Testing whether energies add for a soft Coulomb potential in two dimensions

(a) A particle in two dimensions has H = −∇² + V with V = −16/√(1 + r²) − 1/(1 + r²) (ħ²/2m = 1). E₀ is its lowest energy. The ground state has no node, so work among radial states. Here ∇²ψ = ψ″ + ψ′/r, with weight r. Put y = 1/√(1 + r²) ∈ (0, 1], so that y′ = −ry³, r² = 1/y² − 1 and V = −16y − y². Let e₁ and e₂ be the corresponding energies with V replaced by V₁ = −16y and by V₂ = −y². Prove or refute the claim E₀ ≥ e₁ + e₂.
(b) As in (a), with V = −16/√(1 + r²) − 16/(1 + r²) (which becomes −16y − 16y²), V₁ = −16y² and V₂ = −16y.

Bounds are rounded outwards (lower ones down, upper ones up). Percentages and bounds on e₁ + e₂ come from the rounded numbers as printed.

(a) Adding the two Hamiltonians counts the kinetic energy twice, so the claim is not automatic. For real W(r), integrating ‖ψ′ + Wψ‖² by parts gives H = A†A + U, with A = d/dr + W and U = V + div W − W², where div W = W′ + W/r. As A†A ≥ 0, H ≥ inf U, and a number lies under U if the difference can be written with no negative term.

For V₁. With W = ary, U = −a² + (a − 16)y + a²y² + ay³, and inf U is largest near a = 2.31. For W = 7ry/3,
  div W = 7y/3 + 7y³/3 and W² = 49/9 − 49y²/9
  U = −49/9 − 41y/3 + 49y²/9 + 7y³/3
  U + 1171/100 = 5639/900 − 41y/3 + 49y²/9 + 7y³/3 = (y − 5/6)²(16/3 + 7y/3) + 4(y − 4/5)² + 1/540 + y/540 ≥ 0
so e₁ ≥ −1171/100 = −11.71.

For V₂. With W = ary, U = −a² + ay + (a² − 1)y² + ay³, and inf U is largest near a = 0.414. For W = 5ry/12,
  div W = 5y/12 + 5y³/12 and W² = 25/144 − 25y²/144
  U = −25/144 + 5y/12 − 119y²/144 + 5y³/12
  U + 7/40 = 1/720 + 5y/12 − 119y²/144 + 5y³/12 = (5/12)y(y − 119/120)² + 1/720 + 239y/34560 ≥ 0
so e₂ ≥ −7/40 > −0.18.

For V. Take ψ = φ = y⁴, so that ψ′/φ = −4ry². Averaging over the normalized φ², ⟨yⁿ⁺²⟩/⟨yⁿ⟩ = (n + 6)/(n + 8) and ⟨y⟩ = 6/7 (a ratio of beta functions), so ⟨y⟩ = 6/7, ⟨y²⟩ = 3/4 and ⟨y⁴⟩ = 3/5. Then
  kinetic = ⟨16y² − 16y⁴⟩ = 12 − 48/5 = 12/5
  potential = ⟨−16y − y²⟩ = −96/7 − 3/4 = −405/28
and E₀ ≤ 12/5 − 405/28 = −1689/140 < −12.06.

So E₀ ≤ −12.06 < −11.89 ≤ e₁ + e₂, and the claim is false. Numerically (uncertified) e₁ ≈ −11.526, e₂ ≈ −0.126 and E₀ ≈ −12.237, so the sum is off by 12% of the zero-point energy (4.76).

(b) For V₁. With W = ary, U = −a² + ay + (a² − 16)y² + ay³, and inf U is largest near a = 3.12. For W = 25ry/8,
  div W = 25y/8 + 25y³/8 and W² = 625/64 − 625y²/64
  U = −625/64 + 25y/8 − 399y²/64 + 25y³/8
  U + 625/64 = 25y/8 − 399y²/64 + 25y³/8 = (25/8)y(y − 399/400)² + 799y/51200 ≥ 0
so e₁ ≥ −625/64 > −9.77.

For V₂. With W = ary, U = −a² + (a − 16)y + a²y² + ay³, and inf U is largest near a = 2.31. For W = 7ry/3,
  div W = 7y/3 + 7y³/3 and W² = 49/9 − 49y²/9
  U = −49/9 − 41y/3 + 49y²/9 + 7y³/3
  U + 1171/100 = 5639/900 − 41y/3 + 49y²/9 + 7y³/3 = (y − 5/6)²(16/3 + 7y/3) + 4(y − 4/5)² + 1/540 + y/540 ≥ 0
so e₂ ≥ −1171/100 = −11.71.

For V. Take ψ = φ = y⁵, so that ψ′/φ = −5ry². Averaging over the normalized φ², ⟨yⁿ⁺²⟩/⟨yⁿ⟩ = (n + 8)/(n + 10) and ⟨y⟩ = 8/9 (a ratio of beta functions), so ⟨y⟩ = 8/9, ⟨y²⟩ = 4/5 and ⟨y⁴⟩ = 2/3. Then
  kinetic = ⟨25y² − 25y⁴⟩ = 20 − 50/3 = 10/3
  potential = ⟨−16y − 16y²⟩ = −128/9 − 64/5 = −1216/45
and E₀ ≤ 10/3 − 1216/45 = −1066/45 < −23.68.

So E₀ ≤ −23.68 < −21.48 ≤ e₁ + e₂, and the claim is false. Numerically (uncertified) e₁ ≈ −9.686, e₂ ≈ −11.526 and E₀ ≈ −23.782, so the sum is off by 31% of the zero-point energy (8.22).